Superlattice of three kinds of layer, with ε₁, ε₂, ε₃, ε₄, ε₅, ε₆, ε₇ and ε₈

An infinite stack has layers of kinds A, B and C. A bracket is 1 if the layers that end at i match it, forwards or backwards, and 0 otherwise, where a dot matches any layer. The energy is the sum over i of w = ε₁[C] + ε₂[AB] + ε₃[AC] + ε₄[BC] + ε₅[A.B] + ε₆[A.C] + ε₇[BAC] + ε₈[C.C]. Bound the least energy per layer, E₀, over all sequences, for (ε₁, ε₂, ε₃, ε₄, ε₅, ε₆, ε₇, ε₈) = (3, 2, −3, 3, −1, 2, −1, 2), (−3, −3, −2, −3, 1, −2, 1, 2) and (8, 2, −6, 3, 5, 3, −1, 4).

A sequence is a walk v → v′ on 9 states, the last two symbols, and w(x) is the cost of appending x. For any function u, u(v′) − u(v) telescopes, so E₀ ≥ min [w + u(v′) − u(v)] over all steps. Any cycle's mean cost is an upper bound, and the best u reaches the minimum mean cycle.

For (3, 2, −3, 3, −1, 2, −1, 2), no step is cheaper than appending A to BC, so E₀ ≥ −3 − 1 = −4. Howard's policy iteration chooses one step p from each state, at first the cheapest. It keeps the best cycle, reroutes the states that miss it, and solves u(v) = w − (cycle mean) + u(v′) along p. The next round takes the steps of least w + u(v′). The table gives each round's p, after rerouting, and its u.

v | w(A) | w(B) | w(C) | p₁ | u₁ | p₂ | u₂ | p₃ | u₃
AA | 0 | 1 | 2 | A | 0 | C | 5/2 | B | 8/5
AB | 2 | −1 | 8 | B | −1 | B | 1/2 | B | 0
AC | −3 | 2 | 5 | A | −3 | A | 0 | A | −4/5
BA | −1 | 2 | −1 | A | −1 | C | −1/2 | C | −6/5
BB | 1 | 0 | 6 | A | 0 | A | 1 | A | 2/5
BC | −4 | 3 | 3 | A | −4 | A | −1 | A | −9/5
CA | 2 | 1 | 2 | B | 0 | C | 5/2 | B | 8/5
CB | 4 | 0 | 8 | B | 0 | B | 3/2 | B | 1
CC | −1 | 3 | 5 | A | −1 | A | 2 | A | 6/5

Gaps are relative to the full range of the energy per layer, from the minimum to the maximum mean cycle, 61/10.
Round 1: repeating (A) gives E₀ ≤ 0. The worst step, BA → AC, gives E₀ ≥ −1 − 3 + 1 = −3, a gap of 49%.
Round 2: repeating (AC) gives E₀ ≤ −1/2. A worst step, AA → AB, gives E₀ ≥ 1 + 1/2 − 5/2 = −1, a gap of 8.2%.
Round 3: repeating (BACAB) gives E₀ ≤ −3/5. Take u = u₃. Then no excess Δ = w + u(v′) − u(v) + 3/5 is negative:

v | u | Δ(A) | Δ(B) | Δ(C)
AA | 8/5 | 3/5 | 0 | 1/5
AB | 0 | 7/5 | 0 | 34/5
AC | −4/5 | 0 | 22/5 | 38/5
BA | −6/5 | 12/5 | 19/5 | 0
BB | 2/5 | 0 | 3/5 | 22/5
BC | −9/5 | 0 | 32/5 | 33/5
CA | 8/5 | 13/5 | 0 | 1/5
CB | 1 | 12/5 | 0 | 29/5
CC | 6/5 | 0 | 17/5 | 28/5

Δ vanishes along AC → CA → AB → BB → BA → AC, which repeats (ABBAC), so E₀ = (ε₁ + 2ε₂ + 2ε₃ + 2ε₅ + 2ε₇)/5 = −3/5. No other cycle ties. A cheapest fault, …(ABBAC) AC (ABBAC)…, pays 1/5 on CA → AC. Now vary ε₄ alone. As E₀ is concave, certificates at the crossings and limits (not shown) prove the whole table.

a ground state | E₀ | range
(BC) | (5 + 2ε₄)/2 | ε₄ ≤ −9/2
(BBC) | (3 + 2ε₄)/3 | −9/2 ≤ ε₄ ≤ −15/4
(ACBBC) | 2ε₄/5 | −15/4 ≤ ε₄ ≤ −5/3
(ABBC) | (ε₄ − 1)/4 | −5/3 ≤ ε₄ ≤ −7/5
(ABBAC) | −3/5 | ε₄ ≥ −7/5

For (−3, −3, −2, −3, 1, −2, 1, 2), no step is cheaper than appending C to AB, so E₀ ≥ −3 − 3 − 2 = −8.

v | w(A) | w(B) | w(C) | p₁ | u₁ | p₂ | u₂
AA | 0 | −2 | −7 | C | −3 | C | 3/4
AB | −3 | 1 | −8 | C | −4 | C | 0
AC | −2 | −2 | −5 | C | 0 | C | 3
BA | 1 | −3 | −4 | C | 0 | B | 7/4
BB | −2 | 0 | −6 | C | −2 | C | 2
BC | −1 | −3 | −3 | B | 0 | B | 13/4
CA | −2 | −2 | −3 | C | 1 | B | 11/4
CB | −5 | 0 | −4 | A | −1 | A | 3/2
CC | −4 | −3 | −1 | A | 1 | B | 13/4

Gaps are relative to the full range, 19/4.
Round 1: repeating (CAC) gives E₀ ≤ −4. A worst step, BA → AB, gives E₀ ≥ −3 − 4 = −7, a gap of 63%.
Round 2: repeating (CBAB) gives E₀ ≤ −19/4. Take u = u₂. Then no excess Δ = w + u(v′) − u(v) + 19/4 is negative:

v | u | Δ(A) | Δ(B) | Δ(C)
AA | 3/4 | 19/4 | 2 | 0
AB | 0 | 7/2 | 31/4 | 0
AC | 3 | 5/2 | 5/4 | 0
BA | 7/4 | 19/4 | 0 | 2
BB | 2 | 5/2 | 19/4 | 0
BC | 13/4 | 13/4 | 0 | 7/4
CA | 11/4 | 3/4 | 0 | 2
CB | 3/2 | 0 | 21/4 | 5/2
CC | 13/4 | 1/4 | 0 | 15/4

Δ vanishes along CB → BA → AB → BC → CB, which repeats (ABCB), so E₀ = (ε₁ + 2ε₂ + 2ε₄ + 2ε₆)/4 = −19/4. No other cycle ties. A cheapest fault, …(ABCB) ABCCB (ABCB)…, pays 7/4 on BC → CC. Now vary ε₈ alone.

a ground state | E₀ | range
(C) | ε₈ − 3 | ε₈ ≤ −3
(BC) | (ε₈ − 9)/2 | −3 ≤ ε₈ ≤ −1
(ACC) | (ε₈ − 14)/3 | −1 ≤ ε₈ ≤ −1/4
(ABCB) | −19/4 | ε₈ ≥ −1/4

For (8, 2, −6, 3, 5, 3, −1, 4), no step is cheaper than appending A to AC, so E₀ ≥ −6.

v | w(A) | w(B) | w(C) | p₁ | u₁
AA | 0 | 7 | 5 | C | 3/2
AB | 2 | 5 | 14 | A | 0
AC | −6 | 8 | 11 | A | −4
BA | 5 | 2 | 1 | C | −5/2
BB | 7 | 0 | 11 | A | 5
BC | −1 | 3 | 8 | A | 1
CA | 3 | 1 | 6 | B | 3/2
CB | 5 | 0 | 15 | A | 3
CC | −3 | 3 | 12 | A | −1

Round 1: repeating (ACAB) gives E₀ ≤ −1/2. Take u = u₁. Then no excess Δ = w + u(v′) − u(v) + 1/2 is negative:

v | u | Δ(A) | Δ(B) | Δ(C)
AA | 3/2 | 1/2 | 6 | 0
AB | 0 | 0 | 21/2 | 31/2
AC | −4 | 0 | 31/2 | 29/2
BA | −5/2 | 19/2 | 5 | 0
BB | 5 | 0 | 1/2 | 15/2
BC | 1 | 0 | 11/2 | 13/2
CA | 3/2 | 7/2 | 0 | 1
CB | 3 | 0 | 5/2 | 27/2
CC | −1 | 0 | 15/2 | 25/2

Δ vanishes along AC → CA → AB → BA → AC, which repeats (ABAC), so E₀ = (ε₁ + 2ε₂ + 2ε₃ + 2ε₇)/4 = −1/2. No other cycle ties. A cheapest fault, …(ABAC) AC (ABAC)…, pays 1 on CA → AC. Now vary ε₈ alone.

a ground state | E₀ | range
(C) | 8 + ε₈ | ε₈ ≤ −20
(AC) | (ε₈ − 4)/2 | −20 ≤ ε₈ ≤ 3
(ABAC) | −1/2 | ε₈ ≥ 3